Energy bounds for the spin-½ Heisenberg–XX chain with bonds from the substitution A → AB, B → BABA

An infinite chain has spins Sₙ of length ½ (ħ = 1). A bond of type A adds 0.25 Sₙ·Sₙ₊₁ to H, and one of type B adds SˣₙSˣₙ₊₁ + SʸₙSʸₙ₊₁. The letters are those of the infinite word that A → AB, B → BABA generates. Bound the ground-state energy per site, e.

Bounds are rounded outwards (lower ones down, upper ones up). Gaps come from the printed bounds.

The word begins ABBABABABAABBABAABBABAAB. The letter counts transform by [[1, 2], [1, 2]], with leading eigenvalue 3, so A and B have frequencies 1/2 and 1/2. Counting longer words in the substituted ones gives theirs likewise. Share each term equally among the windows of three spins that hold it. H is the sum of the windows' operators, so e is at least the mean of their lowest levels.

bonds | frequency | operator | lowest level
AA | 1/8 | 0.125 S₁·S₂ + 0.125 S₂·S₃ | −0.125
AB | 3/8 | 0.125 S₁·S₂ + 0.5 (Sˣ₂Sˣ₃ + Sʸ₂Sʸ₃) | −0.2616
BA | 3/8 | 0.5 (Sˣ₁Sˣ₂ + Sʸ₁Sʸ₂) + 0.125 S₂·S₃ | −0.2616
BB | 1/8 | 0.5 (Sˣ₁Sˣ₂ + Sʸ₁Sʸ₂) + 0.5 (Sˣ₂Sˣ₃ + Sʸ₂Sʸ₃) | −√2/4 ≈ −0.3536

So e ≥ −0.2561.

On four spins equal shares give −0.2630. Shares may depend on the word, if they still add up along the chain. These optimized and rounded ones do better:

bonds | frequency | operator | lowest level
AAB | 1/8 | 0.2 S₂·S₃ + 0.35 (Sˣ₃Sˣ₄ + Sʸ₃Sʸ₄) | −0.2213
ABA | 1/4 | 0.05 S₁·S₂ + 0.3 (Sˣ₂Sˣ₃ + Sʸ₂Sʸ₃) + 0.05 S₃·S₄ | −0.1629
ABB | 1/8 | 0.05 S₁·S₂ + 0.35 (Sˣ₂Sˣ₃ + Sʸ₂Sʸ₃) + 0.3 (Sˣ₃Sˣ₄ + Sʸ₃Sʸ₄) | −0.2541
BAA | 1/8 | 0.35 (Sˣ₁Sˣ₂ + Sʸ₁Sʸ₂) + 0.2 S₂·S₃ | −0.2213
BAB | 1/4 | 0.35 (Sˣ₁Sˣ₂ + Sʸ₁Sʸ₂) + 0.15 S₂·S₃ + 0.35 (Sˣ₃Sˣ₄ + Sʸ₃Sʸ₄) | −0.3617
BBA | 1/8 | 0.3 (Sˣ₁Sˣ₂ + Sʸ₁Sʸ₂) + 0.35 (Sˣ₂Sˣ₃ + Sʸ₂Sʸ₃) + 0.05 S₃·S₄ | −0.2541

So e ≥ −0.2500.

On five spins equal shares give −0.2476. These optimized and rounded ones do better:

bonds | frequency | operator | lowest level
AABA | 1/24 | 0.02 S₁·S₂ + 0.12 S₂·S₃ + 0.3 (Sˣ₃Sˣ₄ + Sʸ₃Sʸ₄) + 0.05 S₄·S₅ | −0.1920
AABB | 1/12 | 0.02 S₁·S₂ + 0.1 S₂·S₃ + 0.2 (Sˣ₃Sˣ₄ + Sʸ₃Sʸ₄) + 0.12 (Sˣ₄Sˣ₅ + Sʸ₄Sʸ₅) | −0.1661
ABAA | 1/8 | 0.08 S₁·S₂ + 0.62 (Sˣ₂Sˣ₃ + Sʸ₂Sʸ₃) + 0.16 S₃·S₄ + 0.03 S₄·S₅ | −0.3548
ABAB | 1/8 | 0.08 S₁·S₂ + 0.64 (Sˣ₂Sˣ₃ + Sʸ₂Sʸ₃) + 0.08 S₃·S₄ + 0.08 (Sˣ₄Sˣ₅ + Sʸ₄Sʸ₅) | −0.3670
ABBA | 1/8 | 0.1 S₁·S₂ + 0.58 (Sˣ₂Sˣ₃ + Sʸ₂Sʸ₃) + 0.6 (Sˣ₃Sˣ₄ + Sʸ₃Sʸ₄) + 0.07 S₄·S₅ | −0.4789
BAAB | 1/8 | 0.04 (Sˣ₁Sˣ₂ + Sʸ₁Sʸ₂) + 0.02 S₂·S₃ + 0.02 S₃·S₄ + 0.04 (Sˣ₄Sˣ₅ + Sʸ₄Sʸ₅) | −0.0472
BABA | 5/24 | 0.02 (Sˣ₁Sˣ₂ + Sʸ₁Sʸ₂) + 0.04 S₂·S₃ + 0.26 (Sˣ₃Sˣ₄ + Sʸ₃Sʸ₄) + 0.05 S₄·S₅ | −0.1470
BABB | 1/24 | 0.02 (Sˣ₁Sˣ₂ + Sʸ₁Sʸ₂) + 0.02 S₂·S₃ + 0.16 (Sˣ₃Sˣ₄ + Sʸ₃Sʸ₄) + 0.12 (Sˣ₄Sˣ₅ + Sʸ₄Sʸ₅) | −0.1130
BBAB | 1/8 | 0.18 (Sˣ₁Sˣ₂ + Sʸ₁Sʸ₂) + 0.26 (Sˣ₂Sˣ₃ + Sʸ₂Sʸ₃) + 0.06 S₃·S₄ + 0.08 (Sˣ₄Sˣ₅ + Sʸ₄Sʸ₅) | −0.2058

So e ≥ −0.2389.

From above, cut the chain into blocks in symmetrized ground states, so that cut bonds average to zero. For example, open blocks have ground energies −0.188 for A, −0.500 for B, −0.703 for AAB, −0.601 for ABA, −0.841 for ABB and −1.011 for BAB. Optimized cuts give e ≤ −0.203 for blocks of up to 2 spins, −0.225 for 4, −0.2297 for 6, −0.2307 for 8, −0.2311 for 10, −0.2312 for 12 and −0.2315 for 14. With up to six, the main blocks are BAABB (33% of the spins), ABABB (25%) and ABBAB (17%). After 6 substitutions A and B become blocks of 486 and 972 spins that tile the chain with the frequencies of A and B. On them, matrix-product states of bond dimension 16 have energies of at most −113.06 and −226.00, so the mean energy over the mean length gives e ≤ −0.2325.

In the optimized lower bounds below, each window may pass to the next any operator on their common spins, which can beat the shares printed above. A gap is the distance to −0.2325, as a fraction of |e| ≈ 0.2325.

spins | words | equal shares | gap | optimized | gap | time
3 | 4 | −0.2561 | 10% | −0.2561 | 10% | 0.1 s
4 | 6 | −0.2630 | 13% | −0.250 | 7.5% | 0.4 s
5 | 9 | −0.2476 | 6.5% | −0.2383 | 2.5% | 1 s
6 | 12 | −0.250 | 7.5% | −0.2363 | 1.6% | 3 s

Hence −0.2363 ≤ e ≤ −0.2325. The lower bound comes from the optimized windows of six spins in this table, by a separate certificate that is not printed.